Stability against breakup of charges (−1, −1, −1, +4, −1) of masses (10, 10, 2, 1, 1) in a plane

Five point charges move in a continuous plane, with H = Σ pᵢ²/2mᵢ + Σᵢ<ⱼ qᵢqⱼ/rᵢⱼ and ħ = 1. Particles 1 to 5 have charges −1, −1, −1, +4, −1 and masses 10, 10, 2, 1, 1. E is the bottom of the spectrum, at zero total momentum, with identical particles symmetric in space. Labels such as 14 name groups of particles. Is there a bound state, and by how much?

All bounds are rounded outwards (lower ones down, upper ones up). Percentages come from the printed numbers and, except the first trial function's, are rounded down.

By the HVZ theorem the continuum starts at the lowest breakup into two fragments. A trial energy proves binding only against lower bounds on those. A fragment with no attraction counts as 0, and a pair with attraction −g/r and ν = 1/mᵢ + 1/mⱼ has −2g²/ν. Triples are bounded below by a verified local energy (Barta) or by their pairs, and quadruples by a splitting into triples. Upper bounds come from Gaussians or from their own breakups. Rounded outwards:
14, 24: g = 4, ν = 1.1, energy [−29.091, −29.090]
34: g = 4, ν = 1.5, energy [−21.334, −21.333]
45: g = 4, ν = 2, energy −16
124: [−60.726, −60.519], at least 100% below its pair 14
134, 234: [−48.704, −48.557], at least 66% below its pair 14
145, 245: [−42.388, −42.209], at least 45% below its pair 14
345: [−33.893, −33.799], at least 58% below its pair 34
1234: [−76.769, −72.780]
1245: [−70.306, −67.869]
1345, 2345: [−58.309, −56.362]

The breakups, up to symmetry, are:
fragments | their charges | energy
1234 + 5 | +1, −1 | [−76.769, −72.780]
1245 + 3 | +1, −1 | [−70.306, −67.869]
124 + 35 | +2, −2 | [−60.726, −60.519]
1345 + 2 | +1, −1 | [−58.309, −56.362]
134 + 25 | +2, −2 | [−48.704, −48.557]
145 + 23 | +2, −2 | [−42.388, −42.209]
345 + 12 | +2, −2 | [−33.893, −33.799]
135 + 24 | −3, +3 | [−29.091, −29.090]
125 + 34 | −3, +3 | [−21.334, −21.333]
123 + 45 | −3, +3 | −16
1235 + 4 | −4, +4 | 0
The lowest is 1234 + 5. If the lowest breakup has oppositely charged fragments, their 1/r tail binds them. Here every breakup is of that type. So the system is bound whatever a trial function gives.

A first trial function is exp(−Σ aᵢⱼrᵢⱼ²), with a₁₄ = a₂₄ = 16, a₃₄ = 4.7, a₄₅ = 0.66 and the rest zero. Its kinetic energy is Σaν ≈ (2 × 16 × 1.1 + 4.7 × 1.5 + 0.66 × 2) ≈ 43.6. Each ⟨1/r⟩ is √(2π/Ω), where Ω is the pair's resistance in a network of conductances aᵢⱼ: Ω₁₂ = 0.1250, Ω₁₃ = Ω₂₃ = 0.2753, Ω₁₄ = Ω₂₄ = 0.06250, Ω₁₅ = Ω₂₅ = 1.578, Ω₃₄ = 0.2128, Ω₃₅ = 1.728, Ω₄₅ = 1.515. The potential energy is 7.090 + 2 × 4.777 − 8 × 10.03 + 2 × 1.995 − 4 × 5.434 + 1.907 − 4 × 2.036 ≈ −87.6. The total, about −44.0, is 43% short of −76.769.

Sums of such Gaussians, symmetrized and with every aᵢⱼ locally optimized as a random search adds terms, under a growing cap on their widths, give in ball arithmetic the upper bounds U. Margins are relative, and rounded down.
Gaussians | U | margin below −76.769 | below −72.780 (no proof) | seconds
1 | −61.2 | −20.3% | −16.0% | 0.04
4 | −72.2 | −5.96% | −0.797% | 0.2
12 | −74.6 | −2.83% | 2.50% | 0.8
35 | −75.518 | −1.63% | 3.76% | 2.1
100 | −75.693 | −1.41% | 4.00% | 6.2
300 | −75.718 | −1.37% | 4.03% | 36

The system is bound, as argued above. But U doesn't get below −76.769, so no least binding energy is proved. A separate splitting of H into triples gives E ≥ −83.04, so the binding energy is at most 10.3.

In the last trial state (⟨1/r⟩ is rounded so as to raise the energy, and ⟨r⟩ is uncertified):
pairs | qᵢqⱼ | ⟨1/r⟩ | ⟨r⟩ | ⟨r⟩ of the pair alone
12 | +1 | 13.012 | 0.117 | –
13, 23 | +1 | 8.1432 | 0.205 | –
14, 24 | −4 | 16.646 | 0.113 | 0.138
15, 25 | +1 | 4.5949 | 0.404 | –
34 | −4 | 9.9531 | 0.198 | 0.188
35 | +1 | 3.7803 | 0.455 | –
45 | −4 | 5.1805 | 0.402 | 0.250